An expectation value from energy bounds for a linear rotor in an axial field

(a) A linear rotor has H = L² + V with V = 2 cos θ + 10 cos²θ, in units of its rotational constant. E₀ is its lowest energy. Enclose ⟨cos²θ⟩₀, the average in the eigenstate of energy E₀.
(b) As in (a), with V = 16 cos θ + 10 cos²θ.

Bounds are rounded outwards (lower ones down, upper ones up). Gaps and percentages come from the rounded numbers as printed.

(a) The ground state has no node, so work among functions of θ alone. Here ∇²ψ = ψ″ + ψ′ cot θ, with weight sin θ. With c = cos θ ∈ [−1, 1], V = 10c² + 2c.

If H + λO ≥ e, then E₀ + λ⟨O⟩₀ ≥ e. With an upper bound on E₀, each sign of λ bounds ⟨O⟩₀ from one side. Here O = c². Take ψ = 1 − c/4 − 3c²/4, so that ψ′ = (3c/2 + 1/4) sin θ. Averaging over the normalized measure, ⟨cⁿ⁺²⟩/⟨cⁿ⟩ = (n + 1)/(n + 3) and odd moments vanish, so ⟨c²⟩ = 1/3, ⟨c⁴⟩ = 1/5 and ⟨c⁶⟩ = 1/7. Then
  norm = ⟨9c⁴/16 + 3c³/8 − 23c²/16 − c/2 + 1⟩ = 9/80 − 23/48 + 1 = 19/30
  kinetic = ⟨−9c⁴/4 − 3c³/4 + 35c²/16 + 3c/4 + 1/16⟩ = −9/20 + 35/48 + 1/16 = 41/120
  potential = ⟨45c⁶/8 + 39c⁵/8 − 109c⁴/8 − 63c³/8 + 9c² + 2c⟩ = 45/56 − 109/40 + 3 = 151/140
and E₀ ≤ (41/120 + 151/140)/(19/30) = 1193/532 < 2.243. That decimal is used below.

For real W(θ), integrating ‖ψ′ + Wψ‖² by parts gives H = A†A + U, with A = d/dθ + W and U = V + div W − W², where div W = W′ + W cot θ. As A†A ≥ 0, H ≥ inf U, and a number lies under U if the difference can be written with no negative term.

With λ = 9, V becomes 19c² + 2c. For W = (−7c/2 − 1/4) sin θ,
  div W = −21c²/2 − c/2 + 7/2 and W² = −49c⁴/4 − 7c³/4 + 195c²/16 + 7c/4 + 1/16
  U = 49c⁴/4 + 7c³/4 − 59c²/16 − c/4 + 55/16
  U − 37/12 = 49c⁴/4 + 7c³/4 − 59c²/16 − c/4 + 17/48 = (49/4)(c² + c/14 − 1/6)² + (1/3)(c + 1/16)² + 29/2304 ≥ 0
so H + 9O ≥ 37/12 > 3.083. Hence ⟨O⟩₀ ≥ (37/12 − 2.243)/9 = 2521/27000 > 0.093.

With λ = −4, V becomes 6c² + 2c. For W = (−3c/2 − 9/20) sin θ,
  div W = −9c²/2 − 9c/10 + 3/2 and W² = −9c⁴/4 − 27c³/20 + 819c²/400 + 27c/20 + 81/400
  U = 9c⁴/4 + 27c³/20 − 219c²/400 − c/4 + 519/400
  U − 61/50 = (c − 3/10)²[(9/4)(c + 3/5)² + 211/6320] + (841/31600)(c + 71/290)² ≥ 0
so H − 4O ≥ 61/50 = 1.22. Hence ⟨O⟩₀ ≤ (61/50 − 2.243)/(−4) = 1023/4000 < 0.256.

So 0.093 ≤ ⟨cos²θ⟩₀ ≤ 0.256, a gap of 77% of the observable's standard deviation (0.211). Numerically (uncertified) ⟨cos²θ⟩₀ ≈ 0.1781. On the same scale the lower bound misses it by 40%, and the upper by 37%.

(b) With c = cos θ ∈ [−1, 1], V = 10c² + 16c.

Take ψ = 1 − 5c/2 + 3c²/2, so that ψ′ = (5/2 − 3c) sin θ. Averaging over the normalized measure, ⟨cⁿ⁺²⟩/⟨cⁿ⟩ = (n + 1)/(n + 3) and odd moments vanish, so ⟨c²⟩ = 1/3, ⟨c⁴⟩ = 1/5 and ⟨c⁶⟩ = 1/7. Then
  norm = ⟨9c⁴/4 − 15c³/2 + 37c²/4 − 5c + 1⟩ = 9/20 + 37/12 + 1 = 68/15
  kinetic = ⟨−9c⁴ + 15c³ + 11c²/4 − 15c + 25/4⟩ = −9/5 + 11/12 + 25/4 = 161/30
  potential = ⟨45c⁶/2 − 39c⁵ − 55c⁴/2 + 98c³ − 70c² + 16c⟩ = 45/14 − 11/2 − 70/3 = −538/21
and E₀ ≤ (161/30 − 538/21)/(68/15) = −4253/952 < −4.467. That decimal is used below.

With λ = 2, V becomes 12c² + 16c. For W = (−2c − 57/25) sin θ,
  div W = −6c² − 114c/25 + 2 and W² = −4c⁴ − 228c³/25 − 749c²/625 + 228c/25 + 3249/625
  U = 4c⁴ + 228c³/25 + 4499c²/625 + 58c/25 − 1999/625
  U + 349/100 = 4(c² + 57c/50 + 1/4)² + (c/25 + 26/625) ≥ 0
so H + 2O ≥ −349/100 = −3.49. Hence ⟨O⟩₀ ≥ (−349/100 + 4.467)/2 = 977/2000 > 0.488.

With λ = −2, V becomes 8c² + 16c. For W = (−4c/3 − 5/2) sin θ,
  div W = −4c² − 5c + 4/3 and W² = −16c⁴/9 − 20c³/3 − 161c²/36 + 20c/3 + 25/4
  U = 16c⁴/9 + 20c³/3 + 305c²/36 + 13c/3 − 59/12
  U + 205/36 = 16c⁴/9 + 20c³/3 + 305c²/36 + 13c/3 + 7/9 = (c + 1/2)²(c + 1)(16c/9 + 28/9) + c²/36 ≥ 0
so H − 2O ≥ −205/36 > −5.695. Hence ⟨O⟩₀ ≤ (−205/36 + 4.467)/(−2) = 11047/18000 < 0.614.

So 0.488 ≤ ⟨cos²θ⟩₀ ≤ 0.614, a gap of 44% of the observable's standard deviation (0.288). Numerically (uncertified) ⟨cos²θ⟩₀ ≈ 0.5493. On the same scale the lower bound misses it by 21%, and the upper by 22%.